Ground-state bootstrap of a soft mode with two components

On the whole of ℝ², with ħ = 1, H = ½(p_x² + p_y²) + V and
  V = −(x² + y²) + (x² + y²)² + 3x²y² + 0.25(x² + y²)³ − 0.25(x³ − 3xy²).
Bound the ground energy E₀ on both sides.

Bounds, including derived ones, are rounded outwards (lower ones down, upper ones up). Widths, growth factors and percentages come from the printed numbers, and keep two significant digits.

Expanded, V = 0.25x⁶ + 0.75x⁴y² + 0.75x²y⁴ + 0.25y⁶ + x⁴ + 5x²y² + y⁴ − 0.25x³ + 0.75xy² − x² − y². The ground state is invariant under y → −y. The partial derivatives of V are
  V_x = 1.5x⁵ + 3x³y² + 1.5xy⁴ + 4x³ + 10xy² − 0.75x² + 0.75y² − 2x
  V_y = 1.5x⁴y + 3x²y³ + 1.5y⁵ + 10x²y + 4y³ + 1.5xy − 2y
Stationarity, ⟨[H, O]⟩ = 0, gives
  O = xp_x: ⟨p_x²⟩ = 1.5⟨x⁶⟩ + 3⟨x⁴y²⟩ + 1.5⟨x²y⁴⟩ + 4⟨x⁴⟩ + 10⟨x²y²⟩ − 0.75⟨x³⟩ + 0.75⟨xy²⟩ − 2⟨x²⟩
  O = yp_y: ⟨p_y²⟩ = 1.5⟨x⁴y²⟩ + 3⟨x²y⁴⟩ + 1.5⟨y⁶⟩ + 10⟨x²y²⟩ + 4⟨y⁴⟩ + 1.5⟨xy²⟩ − 2⟨y²⟩
  O = p_x: 1.5⟨x⁵⟩ + 3⟨x³y²⟩ + 1.5⟨xy⁴⟩ + 4⟨x³⟩ + 10⟨xy²⟩ − 0.75⟨x²⟩ + 0.75⟨y²⟩ − 2⟨x⟩ = 0
So E₀ = ⟨ε⟩, with ε = x⁶ + 3x⁴y² + 3x²y⁴ + y⁶ + 3x⁴ + 15x²y² + 3y⁴ − 0.625x³ + 1.875xy² − 2x² − 2y².

Every state has ⟨O†O⟩ ≥ 0, and the ground state also has ⟨O†[H, O]⟩ ≥ 0, as O cannot lower its energy. For O = ∂_x + W, with a polynomial W, these are ⟨P⟩ ≥ 0 and ⟨N⟩ ≥ 0, where
  P = xV_x + W² − W_x, N = ½V_xx − 2WV_x + 0.5|∇W|², and likewise in the other variables.

From below:
  O = ∂_x + 0.1 + 1.3x − 0.2x² − 0.2y² + 0.5x³ + 0.9xy²: P₁ = 1.75x⁶ + 3.9x⁴y² + 2.31x²y⁴ − 0.2x⁵ − 0.56x³y² − 0.36xy⁴ + 5.34x⁴ + 12.42x²y² + 0.04y⁴ − 1.17x³ + 0.41xy² − 1.85x² − 0.94y² + 0.66x − 1.29
  O = ∂_y + 1.3y + 0.6xy + 0.9x²y + 0.5y³: P₂ = 2.31x⁴y² + 3.9x²y⁴ + 1.75y⁶ + 1.08x³y² + 0.6xy⁴ + 12.7x²y² + 5.3y⁴ + 3.06xy² − 0.9x² − 1.81y² − 0.6x − 1.3
  ε − 0.5P₁ − 0.5P₂ = 0.125x⁶ − 0.105x⁴y² − 0.105x²y⁴ + 0.125y⁶ + 0.1x⁵ − 0.26x³y² − 0.12xy⁴ + 0.33x⁴ + 2.44x²y² + 0.33y⁴ − 0.04x³ + 0.14xy² − 0.625x² − 0.625y² − 0.03x + 1.295
This equals 1.04 + Σ vᵀGv, where the positive pivots of G's Gaussian elimination show that it is a sum of squares:
  v = (xy², x³, y², x², x, 1), G = [0.147, −0.126, −0.081, −0.0936, 0.081, 0.0579; −0.126, 0.125, 0.0376, 0.05, −0.0846, −0.0271; −0.081, 0.0376, 0.5026, 0.4923, 0.0222, −0.34635; −0.0936, 0.05, 0.4923, 0.4992, 0.0071, −0.346; 0.081, −0.0846, 0.0222, 0.0071, 0.067, −0.015; 0.0579, −0.0271, −0.34635, −0.346, −0.015, 0.255], pivots ≈ 0.15, 0.017, 0.40, 0.015, 0.0033, 0.011
  v = (y³, x²y, xy, y), G = [0.125, −0.126, 0.021, −0.0863; −0.126, 0.147, −0.074, 0.0867; 0.021, −0.074, 1.12, −0.0101; −0.0863, 0.0867, −0.0101, 0.0677], pivots ≈ 0.13, 0.020, 0.98, 0.0081
Hence E₀ ≥ 1.04.

From above:
  O = ∂_x + 3.8x + 0.1y²: N₃ = −0.3x⁵y² − 0.6x³y⁴ − 0.3xy⁶ − 11.4x⁶ − 22.8x⁴y² − 11.4x²y⁴ − 0.8x³y² − 2xy⁴ − 26.65x⁴ − 71.35x²y² + 0.6y⁴ + 5.7x³ − 5.3xy² + 21.2x² + 5.02y² − 0.75x + 6.22
  O = ∂_y + 3.8y − 0.1xy: N₄ = 0.3x⁵y² + 0.6x³y⁴ + 0.3xy⁶ − 11.4x⁴y² − 22.8x²y⁴ − 11.4y⁶ + 2x³y² + 0.8xy⁴ + 0.75x⁴ − 71.2x²y² − 26.65y⁴ − 11.8xy² + 5.005x² + 21.205y² + 0.37x + 6.22
  −ε − 0.12N₃ − 0.12N₄ = 0.368x⁶ + 1.104x⁴y² + 1.104x²y⁴ + 0.368y⁶ − 0.144x³y² + 0.144xy⁴ + 0.108x⁴ + 2.106x²y² + 0.126y⁴ − 0.059x³ + 0.177xy² − 1.1446x² − 1.147y² + 0.0456x − 1.4928
This equals −2.2 + Σ vᵀGv:
  v = (xy², x³, y², x², x, 1), G = [1.43, −0.173, 0.072, −0.039, 0.14, 0.068; −0.173, 0.368, −0.033, 0, −0.339, −0.015; 0.072, −0.033, 0.8, 0.78, 0.0205, −0.7315; −0.039, 0, 0.78, 0.786, −0.0145, −0.732; 0.14, −0.339, 0.0205, −0.0145, 0.3194, 0.0228; 0.068, −0.015, −0.7315, −0.732, 0.0228, 0.7072], pivots ≈ 1.4, 0.35, 0.79, 0.016, 0.0044, 0.020
  v = (y³, x²y, y), G = [0.368, −0.163, −0.337; −0.163, 1.45, 0.133; −0.337, 0.133, 0.316], pivots ≈ 0.37, 1.4, 0.0072
Hence E₀ ≤ 2.2.

Give weight 1 to x and y and weight 3 to each momentum. Both conditions, for all O up to a total weight, and stationarity, for products of two such O, form a semidefinite program in the moments. Its least and greatest ⟨H⟩ bound E₀, and its duals are checked exactly. The width between the bounds is relative to the zero-point energy, E₀ − min V ≈ 1.59.

constraints | free moments | lower | upper | width | seconds
⟨V⟩ with position moments only | 15 | −0.3084 | none | — | 0.02
weight 3, without ⟨O†[H, O]⟩ ≥ 0 | 14 | 1.06 | none | — | 0.03
weight 3 (12 operators) | 19 | 1.06 | 2.02 | 0.60 | 0.06
weight 4 (21 operators) | 34 | 1.2739 | 1.318 | 0.028 | 0.1
weight 5 (33 operators) | 52 | 1.28022 | 1.2821 | 0.0012 | 0.3
weight 6 (51 operators) | 70 | 1.2805882 | 1.280648 | 3.8×10⁻⁵ | 1
weight 7 (75 operators) | 97 | 1.28059332 | 1.28059336 | 2.5×10⁻⁸ | 3

Trial states give E₀ ≤ 1.318 (Hartree product) and E₀ ≤ 1.28059334 (44 oscillator states a variable). The bootstrap's upper bound passes the first at weight 5.

With constraints left out at weight 5, each bound's distance from the opposite end of the best interval, [1.28059332, 1.28059334], grows by the factor in brackets:

restriction | lower | upper
momenta appear in no product | 1.2740 (×18) | 1.73 (×300)
no O above weight 3 mixes variables | 1.265 (×42) | 1.55 (×180)
⟨O†[H, O]⟩ ≥ 0 only to weight 4, stationarity kept | 1.2766 (×11) | 1.2832 (×1.7)
⟨O†O⟩ only to weight 4 | 1.2788 (×4.8) | 1.304 (×16)
no O of weight 5 acts on x | 1.2742 (×17) | 1.305 (×16)

The same constraints bound other means. The further columns are uncertified.

mean of | certified at weight 5 | a loose optimum at weight 3, without ⟨O†[H, O]⟩ ≥ 0 | Hartree product state
x | [0.0021, 0.0064] | 0.0087 | −0.0052
x² | [0.2464, 0.2483] | 0.31 | 0.24
y² | [0.2462, 0.2480] | 0.32 | 0.24
x²y² | [0.05070, 0.05119] | 0.00036 | 0.056
x⁴ | [0.1652, 0.1672] | 0.20 | 0.15
p_x² | [1.0617, 1.0635] | 1.02 | 1.08

The covariance of x² and y² is in [−0.0109, −0.0094], so they are anticorrelated. O = y − 0.06xy − 0.17x²y − 0.09y³ has zero mean, ⟨O[H, O]⟩ ≤ 0.406 and ⟨O²⟩ ≥ 0.2026, so E₁ − E₀ ≤ 2.004 (diagonalization gives 1.986). A Gaussian with variances 0.23 and 0.23 gives E₀ ≤ 1.3549, above the best upper bound by 4.7% of the zero-point energy.